Ising model on the stacked honeycomb lattice: how to share the energy among clusters

The infinite stacked honeycomb lattice consists of the integer points (x, y, z) with x − y not divisible by 3, with metric R² = x² + xy + y² + 2z². Each site has a spin σ = ±1, and H = Σ J σᵢσⱼ − Σ h σᵢ, counting each pair once, with couplings labelled by symmetry class.

class | R² | example | pairs per site
1 | 1 | (1,0,0) to (0,1,0) | 3/2
2 | 2 | (1,0,0) to (1,0,1) | 1
3 | 3 | (0,1,0) to (1,0,1), Δz = ±1 | 3

Bound the ground-state energy per site, E₀, for (J₁, J₂, J₃, h) = (5, 2, 2, 21), (12, 7, 4, 49) and (6, 4, −2, 11).

With spatial averages M = ⟨σ⟩ and C = ⟨σᵢσⱼ⟩, the energy per site is E = (3/2)J₁C₁ + J₂C₂ + 3J₃C₃ − hM. If a cluster's energy ε averages to E over its symmetry images, then E₀ ≥ min ε. Equal shares divide each coefficient by the number of such terms in the cluster. Optimized shares, from a linear program, move weight between terms that are congruent under the lattice's symmetries. Consistent marginals also allow differences of congruent products that are not in H, which average to zero too. Every bound is checked exactly on all states. The clusters need not be nested, and a site's letter also stands for its value.

sites | cluster | terms in M, C₁, C₂, C₃ | states up to symmetry
6 | a (1,0,−1), b (1,−1,0), c (1,0,0), d (2,0,0), e (0,1,0), f (1,0,1) | 6, 3, 2, 6 | 24
8 | a (1,−1,0), b (1,0,0), c (2,0,0), d (0,1,0), e (1,−1,1), f (1,0,1), g (2,0,1), k (0,1,1) | 8, 6, 4, 6 | 46
9 | a (1,−1,0), b (1,0,0), c (2,0,0), d (0,1,0), e (1,0,1), f (1,−1,2), g (1,0,2), k (2,0,2), l (0,1,2) | 9, 6, 2, 6 | 92
12 | a (1,0,0), b (2,0,0), c (0,1,0), d (2,1,0), e (0,2,0), f (1,2,0), g (1,0,1), k (2,0,1), l (0,1,1), m (2,1,1), o (0,2,1), p (1,2,1) | 12, 12, 6, 12 | 237

The 6-site cluster can be checked by hand. The table below lists its states up to symmetry, with their sums of the terms in M, C₁, C₂, C₃, and their energies.
For (5, 2, 2, 21), equal shares for (M, C₁, C₂, C₃) are (−7/2, 5/2, 1, 1), which gives ε₁ ≥ −35/2. Adding (7/6)(a + f) + (1/9)(b + d + e) − (8/3)c, which averages to 0, gives ε₁′ ≥ −73/6.
For (12, 7, 4, 49), equal shares are (−49/6, 6, 7/2, 2), which gives ε₂ ≥ −137/3. Adding (17/6)(a + f) + (17/18)(b + d + e) − (17/2)c, which averages to 0, gives ε₂′ ≥ −86/3.
For (6, 4, −2, 11), equal shares are (−11/6, 3, 2, −1), which gives ε₃ ≥ −79/3. Adding (11/6)(a + f) − (11/3)c, which averages to 0, gives ε₃′ ≥ −19.

abcdef | sums of its terms | 2ε₁ | 18ε₁′ | 6ε₂ | 9ε₂′ | 6ε₃ | 3ε₃′
++++++ | 6, 3, 2, 6 | −11 | −99 | −72 | −108 | −24 | −12
+++++− | 4, 3, 0, 0 | −13 | −159 | −88 | −183 | 10 | −6
++++−+ | 4, 1, 2, 2 | −15 | −139 | −94 | −158 | −14 | −7
++++−− | 2, 1, 0, 0 | −9 | −127 | −62 | −161 | −4 | −13
+++−−+ | 2, −1, 2, −2 | −19 | −179 | −116 | −208 | −4 | −2
+++−−− | 0, −1, 0, 0 | −5 | −95 | −36 | −139 | −18 | −20
++−+++ | 4, −3, −2, 6 | −35 | −219 | −274 | −258 | −158 | −57
++−++− | 2, −3, 0, 0 | −29 | −207 | −206 | −207 | −76 | −27
++−+−+ | 2, −1, −2, 2 | −19 | −79 | −152 | −92 | −76 | −16
++−+−− | 0, −1, 0, 0 | −5 | 5 | −36 | 31 | −18 | 2
++−−−+ | 0, 1, −2, −2 | −3 | 61 | −30 | 74 | 6 | 25
++−−−− | −2, 1, 0, 0 | 19 | 217 | 134 | 269 | 40 | 31
+−+−−+ | 0, −3, 2, −6 | −23 | −219 | −138 | −258 | 6 | 3
+−+−−− | −2, −3, 0, 0 | −1 | −63 | −10 | −117 | −32 | −27
+−−−−+ | −2, 3, −2, −6 | 13 | 201 | 92 | 240 | 88 | 66
+−−−−− | −4, 3, 0, 0 | 43 | 429 | 304 | 507 | 98 | 60
−++++− | 2, 3, −2, −6 | −15 | −219 | −104 | −258 | 44 | 0
−+++−− | 0, 1, −2, −2 | −3 | −115 | −30 | −164 | 6 | −19
−++−−− | −2, −1, −2, 2 | 9 | −11 | 44 | −70 | −32 | −38
−+−++− | 0, −3, 2, −6 | −23 | −195 | −138 | −156 | 6 | 3
−+−+−− | −2, −1, 2, −2 | 9 | 89 | 80 | 154 | 40 | 20
−+−−−− | −4, 1, 2, 2 | 41 | 373 | 298 | 464 | 74 | 37
−−+−−− | −4, −3, −2, 6 | 21 | 93 | 118 | 24 | −70 | −57
−−−−−− | −6, 3, 2, 6 | 73 | 657 | 516 | 774 | 108 | 54

For (5, 2, 2, 21), take σ = −1 only where x − y ≡ 1 mod 3 (2-site cell). Its moments (M, C₁, C₂, C₃) are (0, −1, 1, −1), so E₀ ≤ −23/2. The table gives a lowest state of each cluster under equal shares, and its lower bounds. Gaps, in brackets, are relative to the ordering energy (a uniformly random configuration’s energy minus this one’s), 23/2. Consistent marginals gain nothing over optimized shares on these clusters. An entry “same” repeats the bound to its left.

sites | lowest state | equal | optimized
6 | ++−+++ | −35/2 (52%) | −73/6 (5.8%)
8 | +−+++−++ | −22 (91%) | −23/2
9 | +−++−+−++ | −37/2 (61%) | −73/6 (5.8%)
12 | +−−++−+−−++− | −23/2 | same

So E₀ = −23/2. On 6 sites equal shares pick ++−+++, which, averaged over the cluster's symmetries, gives ⟨c⟩ = −1 but ⟨a⟩ = 1, although these are congruent.

For (12, 7, 4, 49), take σ = −1 only where 2x − 2y + 3z ≡ 2 mod 6 (4-site cell). Its moments are (1/2, 0, 0, 0), so E₀ ≤ −49/2. Gaps, in brackets, are relative to the ordering energy, 49/2. Consistent marginals gain nothing over optimized shares on these clusters.

sites | lowest state | equal | optimized
6 | ++−+++ | −137/3 (86%) | −86/3 (17%)
8 | +−+++−++ | −95/2 (94%) | −49/2
9 | +−++++−++ | −362/9 (64%) | −86/3 (17%)
12 | +++++++−−++− | −49/2 | same

So E₀ = −49/2.

For (6, 4, −2, 11), take σ = −1 only where 2x − 2y + 3z ≡ 1, 2 mod 6 (4-site cell). Its moments are (0, −1, −1, 1), so E₀ ≤ −19. Gaps, in brackets, are relative to the ordering energy, 19. Consistent marginals gain nothing over optimized shares on these clusters.

sites | lowest state | equal | optimized
6 | ++−+++ | −79/3 (39%) | −19
8 | +−++−+−− | −19 | same
9 | +−++++−++ | −226/9 (32%) | −19
12 | +−−++−−++−−+ | −19 | same

So E₀ = −19.

The linear programs for the two largest clusters took 0.07 s on 9 sites and 0.08 s on 12 sites.